A sum of squares for an Ising model with transverse fields on some sites on a tetrahedron

Each site has a spin ½ with Pauli matrices X, Y, Z, and a string is a product of these. Enclose the lowest eigenvalue E₀ of
  (a) H = 3Z₁Z₂ + 3Z₁Z₃ + 3Z₁Z₄ + 3Z₂Z₃ + 3Z₂Z₄ + 3Z₃Z₄ − 4X₁ − X₂ − 4X₄
  (b) H = −Z₁Z₂ − Z₁Z₃ − Z₁Z₄ − Z₂Z₃ − Z₂Z₄ − Z₃Z₄ − 2X₁ − 2X₄
  (c) H = Z₁Z₂ + Z₁Z₃ + Z₁Z₄ + Z₂Z₃ + Z₂Z₄ + Z₃Z₄ − X₃

Bounds are rounded outwards (lower ones down, upper ones up). Unless stated otherwise, percentages come from the rounded numbers as printed.

(a) Giving each term its own lowest eigenvalue, E₀ ≥ −27. The aim is to write the energy as a constant plus squares A†A, whose means cannot be negative. H is unchanged by the site permutation (1 4). Average the ground state over the group that this generates, and write ≃ between operators that then have equal means. Then H ≃ 6Z₁Z₂ + 6Z₁Z₃ + 3Z₁Z₄ + 3Z₂Z₃ − 8X₁ − X₂. In A†A, two strings with real coefficients leave a cross term only if they commute, and a relative factor i reverses that. Take
  A₁ = 6 + 3Z₁Z₂ + 3Z₁Z₃ + 2Z₁Z₄ − 5X₁
    A₁² = 83 + 36Z₁Z₂ + 36Z₁Z₃ + 24Z₁Z₄ − 60X₁ + 18Z₂Z₃ + 12Z₂Z₄ + 12Z₃Z₄ ≃ 83 + 48Z₁Z₂ + 48Z₁Z₃ + 24Z₁Z₄ − 60X₁ + 18Z₂Z₃
  A₂ = 3Z₂Z₃ + 2X₂ − 4iY₂Z₃
    A₂†A₂ = 29 − 24X₂ + 16Z₂Z₃
Let W = 3A₁² + A₂†A₂, and compare it with the energy term by term:
operator | coefficient in W | in 24H
Z₁Z₂ | 3·48 = 144 | 144
Z₁Z₃ | 3·48 = 144 | 144
Z₁Z₄ | 3·24 = 72 | 72
Z₂Z₃ | 3·18 + 16 = 70 | 72
X₁ | 3·(−60) = −180 | −192
X₂ | −24 | −24
1 | 3·83 + 29 = 278 | 0
So 24H ≃ W − 278 + 2Z₂Z₃ − 12X₁. As ⟨W⟩ ≥ 0 and no string's mean exceeds 1 in size, E₀ ≥ (−278 − 2 − 12)/24 = −73/6 ≥ −12.1667.

For an upper bound, take these blocks side by side (unnormalized, with Z = 1 on ↑):
  5|↑↑↑⟩ + 7|↑↑↓⟩ + 4|↑↓↑⟩ + 2|↑↓↓⟩ + 7|↓↑↑⟩ + 5|↓↑↓⟩ + 2|↓↓↑⟩ + |↓↓↓⟩ on sites 1, 2 and 4, with ⟨X₁⟩ = ⟨X₄⟩ = 160/173, ⟨Z₁⟩ = ⟨Z₄⟩ = 15/173, ⟨X₂⟩ = 106/173, ⟨Z₂⟩ = 123/173, ⟨Z₁Z₂⟩ = ⟨Z₂Z₄⟩ = −15/173, ⟨Z₁Z₄⟩ = −39/173
  |↓⟩ on site 3, with ⟨Z₃⟩ = −1
A term's mean is the product of its parts' means in the blocks. This gives ⟨H⟩ = 3·(−15/173) + 3·(15/173)·(−1) + 3·(−39/173) + 3·(123/173)·(−1) + 3·(−15/173) + 3·(−1)·(15/173) − 4·(160/173) − 106/173 − 4·(160/173) = −2052/173 ≤ −11.8612.

Hence −12.1667 ≤ E₀ ≤ −11.8612, a gap of 2.6% of the trial energy's depth below the spectrum's mean (at 0). Numerically (uncertified) E₀ ≈ −11.8867, so the lower bound has 92% of the slack. Of the unrounded lower bound's slack in the ground state, in shares rounded to add up, the squares in turn hold 36%, 42%, and the leftover terms 22%.

(b) Term by term, E₀ ≥ −10. H is unchanged by the site permutations (1 4) and (2 3). Average the ground state over the group that these generate, and write ≃ between operators that then have equal means. Then H ≃ −4Z₁Z₂ − Z₁Z₄ − Z₂Z₃ − 4X₁. Take
  A₁ = 7 − Z₁Z₄ − 5Z₂Z₄ − 4X₄
    A₁² = 91 − 14Z₁Z₄ − 70Z₂Z₄ − 56X₄ + 10Z₁Z₂ ≃ 91 − 14Z₁Z₄ − 60Z₁Z₂ − 56X₁
Let W = A₁²:
operator | in W | in 15H
Z₁Z₂ | −60 | −60
Z₁Z₄ | −14 | −15
Z₂Z₃ | 0 | −15
X₁ | −56 | −60
1 | 91 | 0
So 15H ≃ W − 91 − Z₁Z₄ − 15Z₂Z₃ − 4X₁. Thus E₀ ≥ (−91 − 1 − 15 − 4)/15 = −37/5 = −7.4.

For an upper bound, take these blocks side by side:
  3|↑↑⟩ + |↓↑⟩ on sites 1 and 3, with ⟨X₁⟩ = 3/5, ⟨Z₁⟩ = ⟨Z₁Z₃⟩ = 4/5, ⟨Z₃⟩ = 1
  3|↑↑⟩ + |↑↓⟩ on sites 2 and 4, with ⟨Z₂⟩ = 1, ⟨X₄⟩ = 3/5, ⟨Z₄⟩ = ⟨Z₂Z₄⟩ = 4/5
This gives ⟨H⟩ = −4/5 − 4/5 − (4/5)·(4/5) − 1 − 4/5 − 4/5 − 2·(3/5) − 2·(3/5) = −7.24.

Hence −7.4 ≤ E₀ ≤ −7.24, a gap of 2.2% of the trial energy's depth below the spectrum's mean (at 0). Numerically E₀ ≈ −7.2524, so the lower bound has 92% of the slack.

(c) Term by term, E₀ ≥ −7. H is unchanged by the site permutations (1 2 4) and (1 2). Average the ground state over the group that these generate, and write ≃ between operators that then have equal means. Then H ≃ 3Z₁Z₂ + 3Z₁Z₃ − X₃. Take
  A₁ = 1 + Z₁Z₂ + Z₁Z₄ + Z₂Z₄
    A₁² = 4 + 4Z₁Z₂ + 4Z₁Z₄ + 4Z₂Z₄ ≃ 4 + 12Z₁Z₂
  A₂ = 2Z₁ + 2Z₂ + 3Z₃ + 2Z₄ − 2iY₃
    A₂†A₂ = 25 + 8Z₁Z₂ + 12Z₁Z₃ + 8Z₁Z₄ + 12Z₂Z₃ + 8Z₂Z₄ + 12Z₃Z₄ − 12X₃ ≃ 25 + 24Z₁Z₂ + 36Z₁Z₃ − 12X₃
Let W = A₁² + A₂†A₂:
operator | in W | in 12H
Z₁Z₂ | 12 + 24 = 36 | 36
Z₁Z₃ | 36 | 36
X₃ | −12 | −12
1 | 4 + 25 = 29 | 0
So 12H ≃ W − 29. As ⟨W⟩ ≥ 0, E₀ ≥ −29/12 ≥ −2.4167.

For an upper bound, take these blocks side by side:
  2|↓↑⟩ + 5|↓↓⟩ on sites 1 and 3, with ⟨Z₁⟩ = −1, ⟨X₃⟩ = 20/29, ⟨Z₃⟩ = −21/29, ⟨Z₁Z₃⟩ = 21/29
  |↑↑⟩ on sites 2 and 4, with ⟨Z₂⟩ = ⟨Z₄⟩ = ⟨Z₂Z₄⟩ = 1
This gives ⟨H⟩ = −1 + 21/29 − 1 − 21/29 + 1 − 21/29 − 20/29 = −70/29 ≤ −2.4137.

Hence −2.4167 ≤ E₀ ≤ −2.4137, a gap of 0.12% of the trial energy's depth below the spectrum's mean (at 0). Numerically E₀ ≈ −2.41421, so the lower bound has 83% of the slack. The squares hold 0%, 100%.